Stability against breakup of charges (−1, −1, −1, +2, +2) of masses (10, 10, 1.5, 1, 1) in a plane

Five point charges move in a continuous plane, with H = Σ pᵢ²/2mᵢ + Σᵢ<ⱼ qᵢqⱼ/rᵢⱼ and ħ = 1. Particles 1 to 5 have charges −1, −1, −1, +2, +2 and masses 10, 10, 1.5, 1, 1. E is the bottom of the spectrum, at zero total momentum, with identical particles symmetric in space. Labels such as 14 name groups of particles. Is there a bound state, and by how much?

All bounds are rounded outwards (lower ones down, upper ones up), with T rounded up. Percentages come from the printed numbers and, except the first trial function's, are rounded down.

By the HVZ theorem the continuum starts at the lowest breakup into two fragments. A trial energy proves binding only against lower bounds on those. A fragment with no attraction counts as 0, and a pair with attraction −g/r and ν = 1/mᵢ + 1/mⱼ has −2g²/ν. Triples are bounded below by a verified local energy (Barta) or by their pairs, and quadruples by a splitting into triples. Upper bounds come from Gaussians or from their own breakups. Rounded outwards:
14, 15, 24, 25: g = 2, ν = 1.1, energy [−7.2728, −7.2727]
34, 35: g = 2, ν = 5/3, energy −4.8
124, 125: [−12.3899, −12.3273], at least 69% below its pair 14
134, 135, 234, 235: [−9.7288, −9.6768], at least 33% below its pair 14
145, 245: [−7.2906, −7.2727], not shown to be below its pair 14
345: [−4.8124, −4.8000], not shown to be below its pair 34
1234, 1235: [−13.5958, −12.3697]
1245: [−20.9332, −14.8372]
1345, 2345: [−14.9656, −12.0727]

The breakups, up to symmetry, are:
fragments | their charges | energy
124 + 35 | 0, +1 | [−17.1899, −17.1273]
134 + 25 | 0, +1 | [−17.0016, −16.9495]
1245 + 3 | +2, −1 | [−20.9332, −14.8372]
1234 + 5 | −1, +2 | [−13.5958, −12.3697]
1345 + 2 | +2, −1 | [−14.9656, −12.0727]
145 + 23 | +3, −2 | [−7.2906, −7.2727]
345 + 12 | +3, −2 | [−4.8124, −4.8000]
123 + 45 | −3, +4 | 0
The threshold is in [−20.9332, −17.1273]. If the lowest breakup has oppositely charged fragments, their 1/r tail binds them. So it's enough to get below the breakups whose fragments aren't oppositely charged, which lie at or above −17.1899 (124 + 35).

A first trial function is exp(−Σ aᵢⱼrᵢⱼ²), with a₁₄ = a₁₅ = a₂₄ = a₂₅ = 1.6, a₃₄ = a₃₅ = 0.83 and the rest zero. Its kinetic energy is Σaν ≈ (4 × 1.6 × 1.1 + 2 × 0.83 × 5/3) ≈ 9.81. Each ⟨1/r⟩ is √(2π/Ω), where Ω is the pair's resistance in a network of conductances aᵢⱼ: Ω₁₂ = 0.6250, Ω₁₃ = Ω₂₃ = 0.9149, Ω₁₄ = Ω₁₅ = Ω₂₄ = Ω₂₅ = 0.4366, Ω₃₄ = Ω₃₅ = 0.7265, Ω₄₅ = 0.4963. The potential energy is 3.171 + 2 × 2.621 − 8 × 3.794 − 4 × 2.941 + 4 × 3.558 ≈ −19.47. The total, about −9.66, is 54% short of −20.9332.

Sums of such Gaussians, symmetrized and with every aᵢⱼ locally optimized as a random search adds terms, under a growing cap on their widths, give in ball arithmetic the upper bounds U. Margins are relative, and rounded down.
Gaussians | U | margin below −20.9332 | below −17.1273 (no proof) | seconds
1 | −15.36 | −26.7% | −10.4% | 0.02
4 | −18.65 | −11.0% | 8.89% | 0.1
12 | −19.95 | −4.70% | 16.4% | 0.7
35 | −20.2722 | −3.16% | 18.3% | 2.3
100 | −20.3368 | −2.85% | 18.7% | 8.2
300 | −20.3455 | −2.81% | 18.7% | 38

U first passes −17.1899 with four Gaussians, so the system is bound. But U doesn't get below −20.9332, so no least binding energy is proved. A separate splitting of H into triples gives E ≥ −30.272, so the binding energy is at most 13.2.

In the last trial state (⟨1/r⟩ is rounded so as to raise the energy, and ⟨r⟩ is uncertified):
pairs | qᵢqⱼ | ⟨1/r⟩ | ⟨r⟩ | ⟨r⟩ of the pair alone
12 | +1 | 4.7699 | 0.296 | –
13, 23 | +1 | 3.4859 | 0.444 | –
14, 15, 24, 25 | −2 | 5.9808 | 0.330 | 0.275
34, 35 | −2 | 4.2348 | 0.442 | 0.417
45 | +4 | 3.0884 | 0.478 | –
Its potential energy is thus V ≤ −40.690, and its kinetic energy is found to be T ≤ 10.840/m₁ + 10.840/m₂ + 3.7118/m₃ + 7.8517/m₄ + 7.8517/m₅. For other masses the same state, best dilated, gives E ≤ −V²/(4T). That proves binding if it's below each breakup whose fragments don't have opposite charges, since a 1/r tail binds any that do. For a fragment of three or more, lighter particles keep the lower bound, and ones f times as heavy at worst multiply it by f. For example:
change | T | E ≤ | those breakups ≥ | verdict
m₁ × 0.8 | 20.617 | −20.076 | −17.190 (124 + 35) | bound
m₁ × 1.25 | 20.130 | −20.562 | −20.288 (124 + 35) | bound
m₃ × 0.8 | 20.965 | −19.743 | −17.002 (134 + 25) | bound
m₃ × 1.25 | 19.852 | −20.850 | −19.434 (134 + 25) | bound
m₄ × 0.8 | 22.309 | −18.553 | −17.190 (124 + 35) | bound
m₄ × 1.25 | 18.776 | −22.045 | −20.288 (124 + 35) | bound
m₁ and m₂ × 0.8 | 20.888 | −19.816 | −17.190 (124 + 35) | bound
m₁ and m₂ × 1.25 | 19.913 | −20.786 | −20.288 (124 + 35) | bound
m₄ and m₅ × 0.8 | 24.272 | −17.053 | −16.564 (124 + 35) | bound
m₄ and m₅ × 1.25 | 17.206 | −24.056 | −21.050 (134 + 25) | bound